The hyperfine ground state of a trapped electron with 56 nuclei

A spin 1/2, S₁, has H = Σ A S₁·I (model values, MHz) with 8 × ²³Na (I = 3/2, A = 40), 12 × ²³Na (I = 3/2, A = 24), 12 × ¹⁹F (I = 1/2, A = 8), 12 × ²³Na (I = 3/2, A = 4) and 12 × ³⁵Cl (I = 3/2, A = 1). Bound the lowest energy E₀.

Bounds are rounded outwards (lower ones down, upper ones up), term by term in the sums for δ. Errors come from the printed bounds.

E₀ is at least the sum of the minima of H's parts, and for spins a ≤ b a dot product lies between −a(b+1) and ab. Nucleus by nucleus, E₀ ≥ −8×40×(1/2)×(3/2 + 1) − 12×24×(1/2)×(3/2 + 1) − 12×8×(1/2)×(1/2 + 1) − 12×4×(1/2)×(3/2 + 1) − 12×1×(1/2)×(3/2 + 1) = −907.

Call the groups' total spins S₂ to S₆. A star of bonds has no sign problem, so by Perron–Frobenius the ground state has each at its largest size, K = 8×3/2 = 12 for S₂, 12×3/2 = 18 for S₃, 12×1/2 = 6 for S₄, 12×3/2 = 18 for S₅ and 12×3/2 = 18 for S₆. Lieb–Mattis gives its total spin, S = |12 + 18 + 6 + 18 + 18 − 1/2| = 143/2. The collinear state gives E₀ ≤ −(1/2)×(40×12 + 24×18 + 8×6 + 4×18 + 1×18) = −525, and group by group E₀ ≥ −40×(1/2)×(12 + 1) − 24×(1/2)×(18 + 1) − 8×(1/2)×(6 + 1) − 4×(1/2)×(18 + 1) − 1×(1/2)×(18 + 1) = −563.5.

Slice the couplings into nested layers, each with one coupling to a sum of spins S(…):
  16 S₁·S₂ ≥ −16×(1/2)×(12 + 1) = −104
  16 S₁·S(2,3) ≥ −16×(1/2)×(30 + 1) = −248
  4 S₁·S(2,3,4) ≥ −4×(1/2)×(36 + 1) = −74
  3 S₁·S(2,3,4,5) ≥ −3×(1/2)×(54 + 1) = −82.5
  S₁·S(2…6) ≥ −1×(1/2)×(72 + 1) = −36.5
So E₀ ≥ −545.

For spin 1/2 and A > 0 the ground state has every group up and the central spin down, mixed with single flip-flops. Its energy is −ΣAK/2 − δ, where the secular equation reads δ = Σ A²K/(2ΣAK + 2δ − A). Here 2ΣAK = 2100 and A²K = 40²×12 = 19200, 24²×18 = 10368, 8²×6 = 384, 4²×18 = 288, 1²×18 = 18. The right side falls with δ, so upper and lower bounds alternate, starting from half the largest A:
  δ ≤ 20 gives δ ≥ 19200/2100 + 10368/2116 + 384/2132 + 288/2136 + 18/2139 ≥ 9.14 + 4.89 + 0.18 + 0.13 + 0.008 = 14.348
  δ ≥ 14.348 gives δ ≤ 19200/2088.696 + 10368/2104.696 + 384/2120.696 + 288/2124.696 + 18/2127.696 ≤ 9.2 + 4.93 + 0.19 + 0.14 + 0.009 = 14.469
So E₀ ≥ −(2100/4 + 14.469) = −539.469, and E₀ ≤ −539.348.

From above, couple spins of sizes a and b to c (a ⊗ b → c), step by step. In a coupled state Sᵢ acts as gᵢS(X) (projection theorem), with g = 1 at first. Joining X to Y adds the energy G times the product S(X)·S(Y), where G = Σ A gᵢgⱼ over the bonds between them:
  Align S(2,3) to 30: g = 2/5 for spin 12 and 3/5 for spin 18.
  Align S(4,5,6) to 42: g = 1/7 for spin 6 and 3/7 for spin 18.
  S₁ with S(2,3), 1/2 ⊗ 30 → 59/2: product (899.75 − 0.75 − 930)/2 = −15.5, G = 40×(2/5) + 24×(3/5) = 30.4, energy −471.2; g scales by (0.75 − 15.5)/899.75 = −1/61 and 62/61.
  S(1,2,3) with S(4,5,6), 59/2 ⊗ 42 → 143/2: product (5183.75 − 899.75 − 1806)/2 = 1239, G = 8×(−1/61)×(1/7) + 4×(−1/61)×(3/7) + 1×(−1/61)×(3/7) = −23/427, energy −4071/61.
So E₀ ≤ −471.2 − 4071/61 < −537.93, with S = 143/2.

Diagonalizing 6 states certifies −539.443 ≤ E₀ ≤ −539.442 MHz. Measured from the upper end, and relative to the 14.442 that it gains below the collinear state, the errors are 2545% for nuclei, 167% for groups, 38% for layers, 0.19% for δ's lower bound on E₀ and 10% for the coupled state. At total Sᶻ = 143/2, ⟨Sᶻ⟩ ≈ −0.486 for S₁, 11.991 for S₂, 17.995 for S₃, 6.000 for S₄, 18.000 for S₅ and 18.000 for S₆.